Dicke model of 20 + 5 + 2 qubits

Qubits with Pauli matrices X, Y, Z form groups of N = 20, 5 and 2, and Σₛ sums over group s. They couple to an untruncated mode through q = a + a† and yₛ = ΣₛXᵢ/√Nₛ. In units of a's quantum,
H = a†a + 0.5Σ₁Zᵢ + 0.75Σ₂Zᵢ + Σ₃Zᵢ + 0.2qy₁ + 0.25qy₂ + 0.6qy₃.
Enclose the ground energy E over all spin sectors, and ⟨q²⟩.

Bounds are rounded outwards (lower ones down, upper ones up), and product states' energies are rounded up. Gaps come from the printed numbers.

With |A|² = A†A, a†a = |a − a†|²/4 + q²/4 − 1/2, so the commuting coordinates x = (q, y₁, y₂, y₃) have the potential xᵀKx/4, with K = [1, 0.4, 0.5, 1.2; 0.4, 0, 0, 0; 0.5, 0, 0, 0; 1.2, 0, 0, 0]. The qubits' splittings are Δ = 1, 1.5, 2. If each group were an oscillator (Holstein–Primakoff), the squared frequencies would be the eigenvalues of diag(1, 1, 1.5, 2)(K + diag(0, 1, 1.5, 2)), so z⁴ − 8.25z³ + 19.085z² − 12.015z − 0.42 = 0 and z ≈ −0.0332, 1.11, 2.37, 4.80. A negative root means that ⟨X⟩ = 0 is unstable at large N, so there is no estimate. A product state with ⟨X⟩ = 0.078, 0.129, 0.347, and each mode in its best Gaussian state, gives E ≤ −15.754. Ritz's method on 1638 permutation-symmetric states about ⟨X⟩ = 0 gives E ≤ −15.999, a gain of C ≈ 0.245.

From below, subtract |A|²/4 for one operator A on each mode and each qubit, as if the ground state were a Gaussian in x.
For a: A = (a − a†) + 0.707q + 0.268y₁ + 0.249y₂ + 0.515y₃. Its commutator leaves (0.707 − 1)/2 = −0.1465.
For a qubit of group 1: A = −icY + 1.006(X − y₁/√20) + (0.265q + 0.966y₁ − 0.029y₂ − 0.053y₃)/√20. Its own X has the weight 1.006 + (0.966 − 1.006)/20 = 1.004, so c = 1/1.004 ≈ 0.99602 makes the commutator supply 0.5Z. In the sum over the group, Σ(X − y/√N)² = N − y² and its cross terms cancel, so the group costs 20(c² + 1.006²)/4 ≤ 10.021.
For a qubit of group 2: A = −icY + 1.244(X − y₂/√5) + (0.295q − 0.034y₁ + 1.217y₂ − 0.049y₃)/√5. Its own X has the weight 1.244 + (1.217 − 1.244)/5 = 1.2386, so c = 1.5/1.2386 ≈ 1.2110, and the cost is 5(c² + 1.244²)/4 ≤ 3.768.
For a qubit of group 3: A = −icY + 1.567(X − y₃/√2) + (0.585q − 0.06y₁ − 0.047y₂ + 1.477y₃)/√2. Its own X has the weight 1.567 + (1.477 − 1.567)/2 = 1.522, so c = 2/1.522 ≈ 1.3141, and the cost is 2(c² + 1.567²)/4 ≤ 2.092.
Let W's rows be the linear forms in x that end each A. What is left of K is
K + diag(0, 1.006², 1.244², 1.567²) − WᵀW = [0.000676, −0.000336, 0.000122, 0.00035; −0.000336, 0.0023, −0.00016, 0.000132; 0.000122, −0.00016, 0.001396, −0.00072; 0.00035, 0.000132, −0.00072, 0.003525].
That is positive semidefinite, with the nonzero pivots 6.8e-4, 0.0021, 0.0014, 0.0029, so E ≥ −0.1465 − 10.021 − 3.768 − 2.092 = −16.0275.

With more digits, and with parts of W left out:
restriction | lower bound | gap/C | time
no x in the mode's A (adiabatic) | −16.255 | 1.0 | 20 ms
W diagonal | −17.523 | 6.2 | 20 ms
no q in the qubits' A | −16.339 | 1.4 | 20 ms
no y in the mode's A | −16.142 | 0.58 | 20 ms
no restriction | −16.024 | 0.10 | 20 ms

Re-optimized squares give H + 0.05q² ≥ −15.911 and H − 0.05q² ≥ −16.252. Subtracting E ≤ −15.999 and dividing shows 1.76 ≤ ⟨q²⟩ ≤ 5.06 in the ground state, where a's vacuum has 1.

With one thing changed, and C taken afresh in each row:
change | product state's ⟨X⟩ | its energy | oscillator estimate | E | gap/C
mode–qubit couplings × 0.25 | 0, 0, 0 | −15.750000 | −15.760526 | [−15.760505, −15.760489] | 0.0015
× 0.5 | 0, 0, 0 | −15.75000 | −15.79509 | [−15.79464, −15.79434] | 0.0068
× 0.75 | 0, 0, 0 | −15.7500 | −15.8680 | [−15.8640, −15.8614] | 0.023
× 1.5 | 0.577, 0.762, 0.958 | −18.099 | unstable | [−18.351, −18.160] | 3.1
× 2 | 0.833, 0.929, 0.99 | −24.917 | unstable | [−25.098, −24.944] | 5.7
each N × 4 | 0.078, 0.129, 0.347 | −63.017 | unstable | [−63.332, −63.301] | 0.11
each N × 20 | 0.078, 0.129, 0.347 | −315.086 | unstable | [−315.431, −315.364] | 0.24